Free energy of the spin-½ XY ferromagnet on the martini lattice at T = 3

The infinite martini lattice has sites A, B, C and D in each cell (x,y). The bonds are A–B, A–C, A–D(0,−1), B–C, B–D(−1,0), C–D and their translates, where a bare letter means cell 0. Each site has Pauli matrices X, Y, Z, and H is the sum of −XᵢXⱼ − YᵢYⱼ over bonds. Bound f = −T ln tr e^(−H/T) per site.

Bounds are rounded outwards (lower ones down, upper ones up). Gaps and their scale Δ come from the printed numbers, and Δ is rounded up.

Cover the lattice with copies of a tile of N sites. The product of their Gibbs states gives Nf ≤ −T ln tr e^(−H_tile/T) + ⟨cut bonds⟩ (Gibbs–Bogoliubov). For a lower bound, put bonds related by H's symmetries in one class, and divide each coupling in the tile by the share of its class that the tiles keep. H is then the mean of that tiling's symmetric images, and as f is concave in H, Nf is at least the scaled tile's free energy.

The tile 1 = A, 2 = B, 3 = C, 4 = D has these levels, with Sᶻ = ΣZᵢ/2.
Sᶻ = 0: on ↑↑↓↓, ↑↓↑↓, ↑↓↓↑, ↓↑↑↓, ↓↑↓↑, ↓↓↑↑, [0, −2, 0, −2, 0, 0; −2, 0, −2, −2, 0, 0; 0, −2, 0, 0, −2, −2; −2, −2, 0, 0, −2, 0; 0, 0, −2, −2, 0, −2; 0, 0, −2, 0, −2, 0] gives −2 − 2√3, −2√2, 0, −2 + 2√3, 2√2, 4
Sᶻ = ±1: on ↑↑↑↓, ↑↑↓↑, ↑↓↑↑, ↓↑↑↑, [0, −2, 0, 0; −2, 0, −2, −2; 0, −2, 0, −2; 0, −2, −2, 0] gives −4.340, −0.622, 2, 2.962
Sᶻ = ±2: 0
With them unrounded, the trace is e^(1.82) + 2e^(1.45) + e^(0.94) + 2e^(0.21) + 3 + … ≈ 25.7456, and the cut bonds average zero, so f ≤ −2.4361. Scaling 3–4 by 3 makes the trace e^(2.97) + 2e^(2.29) + e^(4/3) + 2e^(0.54) + e^(0.49) + … ≈ 52.287, so f ≥ −2.9676.

These are the bounds from the most compact tiles found, with times that leave out that search.
N | bonds kept | f ≥ | f ≤ | time
4 | 4 of 6 | −2.9676 | −2.4361 | 0.01 s
8 | 9 of 12 | −2.7788 | −2.4728 | 0.03 s
12 | 15 of 18 | −2.6836 | −2.5094 | 2 s

Now order the sites by y, then x, then letter. Give each a shield, a few earlier sites, and let h be its bonds to earlier sites. By strong subadditivity, f is at least the mean over sites of ⟨h⟩ − T[S(site and shield) − S(shield)]. Each term alone is at least −T ln λmax(R), where R is e^(−h/T) traced over the site.
A has the earlier neighbour D(0,−1), and R = 2.231. Its shield then grows by D(−1,0), D(1,−1), D(2,−1), D(3,−1).
B has the earlier neighbours A, D(−1,0), and R has eigenvalues 2.000, 2.478 (×2), 2.957. Its shield then grows by D(1,−1), D(2,−1), D(3,−1).
C has the earlier neighbours B, A, and R has eigenvalues 2.000, 2.478 (×2), 2.957. Its shield then grows by D(1,−1), D(−1,0), D(2,−1).
D has the earlier neighbour C, and R = 2.231. Its shield then grows by D(1,−1), D(−1,0), D(2,−1), D(3,−1).
So −(3/4) ln(2.231 × 2.957 × 2.957 × 2.231) gives f ≥ −2.83. The Markov entropy decomposition instead minimizes that mean over density matrices that agree wherever their images under H's symmetries overlap, with shields grown to k sites. Its gap to the best tiling's f ≤ −2.5094 is given relative to Δ = 0.520, the most that the best lower bound lets f lie below −T ln 2.
k | unknown averages | f ≥ | gap/Δ | time
1 | 6 | −2.6625 | 29% | 0.1 s
2 | 10 | −2.6041 | 18% | 0.09 s
3 | 44 | −2.6014 | 18% | 0.2 s
4 | 191 | −2.5987 | 17% | 0.5 s
5 | 886 | −2.5987 | 17% | 2 s

These are some uncertified averages in the density matrices that attain those bounds, with a dash where none of them holds the sites.
average | k = 1 | k = 2 | k = 5
⟨XX⟩ on A, B | 0.392 | 0.372 | 0.366
⟨XX⟩ on A, D(0,−1) | 0.367 | 0.320 | 0.311
⟨XX⟩ on A, D(−1,0) | 0.566 | 0.137 | 0.116
⟨XX⟩ on D(0,−1), D(−1,0) | – | 0.113 | 0.036
⟨XX⟩ on C, D(1,−1) | – | 0.264 | 0.014

For comparison, the high-temperature series −T ln 2 − (3/2)T⁻¹ − (1/2)T⁻² + (5/4)T⁻³ is no bound. It is set beside the bounds on f here.
T | k = 4 ≥ | tiles ≤ | series
12 | −8.446 | −8.424 | −8.446
6 | −4.419 | −4.376 | −4.417
3 | −2.599 | −2.509 | −2.589
3/2 | −1.973 | −1.794 | −1.892
3/4 | −1.869 | −1.594 | −0.446